Moments of a positive wave function for a cosine potential between two walls

(a) A particle on 0 < θ < π, with ψ = 0 at both ends, has H = −d²/dθ² + V with V = −16 cos θ (ħ²/2m = 1). E₀ is its lowest energy. Enclose E₀ by the method of Handy and Bessis, with no trial state.
(b) As in (a), with V = −16 cos θ − (1/2) cos 2θ.
(c) As in (a), with V = −16 cos θ − 2 cos 2θ.

Bounds are rounded outwards (lower ones down, upper ones up). Gaps and percentages come from the rounded numbers as printed.

(a) Writing ψ = f(θ) sin θ turns H into −∇² + V on f, where ∇²f = f″ + 2f′ cot θ, with weight sin²θ, and V gains the constant 1. With c = cos θ ∈ [−1, 1] and the constant 1 included, V = 1 − 16c.

The lowest eigenfunction f is positive, so μₙ = (cⁿ, f) are moments of a positive measure; set μ₀ = 1. Moving H onto the test function gives Eμₙ = (Hcⁿ, f), which fixes each next moment.

Eμ₀ = μ₀ − 16μ₁ gives μ₁ = (1 − E)/16. As 1 − c ≥ 0, μ₀ − μ₁ ≥ 0, that is E ≥ −15. As c + 1 ≥ 0, μ₀ + μ₁ ≥ 0, that is E ≤ 17.

Eμ₁ = 4μ₁ − 16μ₂ gives μ₂ = (E² − 5E + 4)/256. By Cauchy–Schwarz, μ₀μ₂ − μ₁² ≥ 0, that is E ≤ 1.

Eμ₂ = −2μ₀ + 9μ₂ − 16μ₃ gives μ₃ = (−E³ + 14E² − 49E − 476)/4096. By Cauchy–Schwarz with weight 1 − c, (μ₀ − μ₁)(μ₂ − μ₃) − (μ₁ − μ₂)² ≥ 0, that is −5E³ − 98E² + 339E + 7956 ≥ 0. Its real zeros are near −18.7, −9.712 and 8.78. It is negative on [−15, −9.8], so E₀ > −9.8. By Cauchy–Schwarz with weight 1 + c, (μ₀ + μ₁)(μ₂ + μ₃) − (μ₁ + μ₂)² ≥ 0, that is −5E³ + 158E² − 941E − 7404 ≥ 0. Its real zero is near −4.315. It is negative on [−4.3, 1], so E₀ < −4.3.

Eμ₃ = −6μ₁ + 16μ₃ − 16μ₄ gives μ₄ = (E⁴ − 30E³ + 273E² + 1228E − 9152)/65536. By Cauchy–Schwarz with weight 1 − c², (μ₀ − μ₂)(μ₂ − μ₄) − (μ₁ − μ₃)² ≥ 0, that is −7E⁵ + 133E⁴ + 2723E³ − 49353E² − 278088E + 2028528 ≥ 0. Its real zeros are near −16.9, −8.7464 and 4.63. It is negative on [−9.8, −8.75], so E₀ > −8.75. By Cauchy–Schwarz with weight c², μ₂μ₄ − μ₃² ≥ 0, that is −7E⁵ + 133E⁴ + 163E³ − 3273E² + 4024E − 263184 ≥ 0. Its real zeros are near −7.3329, 8.35 and 18.7. It is negative on [−7.33, −4.3], so E₀ < −7.33.

So −8.75 ≤ E₀ ≤ −7.33, a gap of 17% of the zero-point energy (8.16). Numerically (uncertified) E₀ ≈ −7.841. On the same scale the lower bounds −15.00, −9.80 and −8.75 miss it by 88%, 24% and 11%, and the upper bounds 17.00, 1.00, −4.30 and −7.33 by 304%, 108%, 43% and 6.3%.

(b) With c = cos θ ∈ [−1, 1] and the constant 1 included, V = −c² − 16c + 3/2.

The lowest eigenfunction f is positive, so μₙ = (cⁿ e^c, f) are moments of a positive measure; set μ₀ = 1. Moving H onto the test function gives Eμₙ = (H(cⁿ e^c), f), which fixes each next moment.

Eμ₀ = μ₀/2 − 13μ₁ gives μ₁ = (1 − 2E)/26. As 1 − c ≥ 0, μ₀ − μ₁ ≥ 0, that is E ≥ −12.5. As c + 1 ≥ 0, μ₀ + μ₁ ≥ 0, that is E ≤ 13.5.

Eμ₁ = −2μ₀ + 7μ₁/2 − 11μ₂ gives μ₂ = (4E² − 16E − 97)/572. As (c + 1)(1 − c) ≥ 0, μ₀ − μ₂ ≥ 0, that is −4E² + 16E + 669 ≥ 0. Its real zeros are near −11.086 and 15.1. It is negative on [−12.5, −11.1], so E₀ > −11.1. By Cauchy–Schwarz, μ₀μ₂ − μ₁² ≥ 0, that is 2E² − 41E − 318 ≥ 0. Its real zeros are near −6.000 and 26.5. It is negative on [−5.9, 13.5], so E₀ < −5.9.

Eμ₂ = −2μ₀ − 4μ₁ + 17μ₂/2 − 9μ₃ gives μ₃ = (−8E³ + 100E² + 274E − 4113)/10296. By Cauchy–Schwarz with weight 1 − c, (μ₀ − μ₁)(μ₂ − μ₃) − (μ₁ − μ₂)² ≥ 0, that is 8E⁴ − 108E³ − 4638E² − 10625E + 130869 ≥ 0. Its real zeros are near −14.7, −8.2715, 4.18 and 32.3. It is negative on [−11.1, −8.28], so E₀ > −8.28. By Cauchy–Schwarz with weight 1 + c, (μ₀ + μ₁)(μ₂ + μ₃) − (μ₁ + μ₂)² ≥ 0, that is 8E⁴ − 460E³ + 6098E² + 10935E − 447687 ≥ 0. Its real zeros are near −7.3054 and 37.0. It is negative on [−7.3, −5.9], so E₀ < −7.3.

So −8.28 ≤ E₀ ≤ −7.30, a gap of 11% of the zero-point energy (8.57). Numerically (uncertified) E₀ ≈ −7.928. On the same scale the lower bounds −12.50, −11.10 and −8.28 miss it by 53%, 37% and 4.1%, and the upper bounds 13.50, −5.90 and −7.30 by 250%, 24% and 7.3%.

(c) With c = cos θ ∈ [−1, 1] and the constant 1 included, V = −4c² − 16c + 3.

The lowest eigenfunction f is positive, so μₙ = (cⁿ e^(2c), f) are moments of a positive measure; set μ₀ = 1. Moving H onto the test function gives Eμₙ = (H(cⁿ e^(2c)), f), which fixes each next moment.

Eμ₀ = −μ₀ − 10μ₁ gives μ₁ = (−E − 1)/10. As 1 − c ≥ 0, μ₀ − μ₁ ≥ 0, that is E ≥ −11. As c + 1 ≥ 0, μ₀ + μ₁ ≥ 0, that is E ≤ 9.

Eμ₁ = −4μ₀ + 2μ₁ − 6μ₂ gives μ₂ = (E² − E − 42)/60. As (c + 1)(1 − c) ≥ 0, μ₀ − μ₂ ≥ 0, that is −E² + E + 102 ≥ 0. Its real zeros are near −9.612 and 10.6. It is negative on [−11, −9.7], so E₀ > −9.7. By Cauchy–Schwarz, μ₀μ₂ − μ₁² ≥ 0, that is 2E² − 11E − 213 ≥ 0. Its real zeros are near −7.9300 and 13.4. It is negative on [−7.93, 9], so E₀ < −7.93.

Eμ₂ = −2μ₀ − 8μ₁ + 7μ₂ − 2μ₃ gives μ₃ = (−E³ + 8E² + 83E − 366)/120. By Cauchy–Schwarz with weight 1 − c, (μ₀ − μ₁)(μ₂ − μ₃) − (μ₁ − μ₂)² ≥ 0, that is 2E⁴ + 5E³ − 406E² − 1599E + 8010 ≥ 0. Its real zeros are near −11.5, −8.26589, 2.96 and 14.3. It is negative on [−9.7, −8.266], so E₀ > −8.266. By Cauchy–Schwarz with weight 1 + c, (μ₀ + μ₁)(μ₂ + μ₃) − (μ₁ + μ₂)² ≥ 0, that is 2E⁴ − 43E³ + 74E² + 2865E − 14454 ≥ 0. Its real zeros are near −8.21918 and 14.5. It is negative on [−8.219, −7.93], so E₀ < −8.219.

Eμ₃ = −6μ₁ − 12μ₂ + 14μ₃ + 2μ₄ gives μ₄ = (−E⁴ + 22E³ − 5E² − 1624E + 4044)/240. By Cauchy–Schwarz with weight c², μ₂μ₄ − μ₃² ≥ 0, that is −2E⁶ + 39E⁵ + 117E⁴ − 4603E³ + 4845E² + 124920E − 303804 ≥ 0. Its real zeros are near −8.254487, −6.77, 2.87, 5.76, 11.2 and 14.7. It is negative on [−8.266, −8.2545], so E₀ > −8.2545. By Cauchy–Schwarz with weight 1 − c², (μ₀ − μ₂)(μ₂ − μ₄) − (μ₁ − μ₃)² ≥ 0, that is −2E⁶ + 39E⁵ + 197E⁴ − 6083E³ + 3389E² + 228288E − 554940 ≥ 0. Its real zeros are near −9.18, −8.253050, 2.84, 7.19, 12.2 and 14.7. It is negative on [−8.253, −8.219], so E₀ < −8.253.

So −8.25450 ≤ E₀ ≤ −8.25300, a gap of 0.015% of the zero-point energy (9.75). Numerically (uncertified) E₀ ≈ −8.254042. On the same scale the lower bounds −11.00000, −9.70000, −8.26600 and −8.25450 miss it by 28%, 15%, 0.12% and 0.0047%, and the upper bounds 9.00000, −7.93000, −8.21900 and −8.25300 by 177%, 3.3%, 0.36% and 0.011%.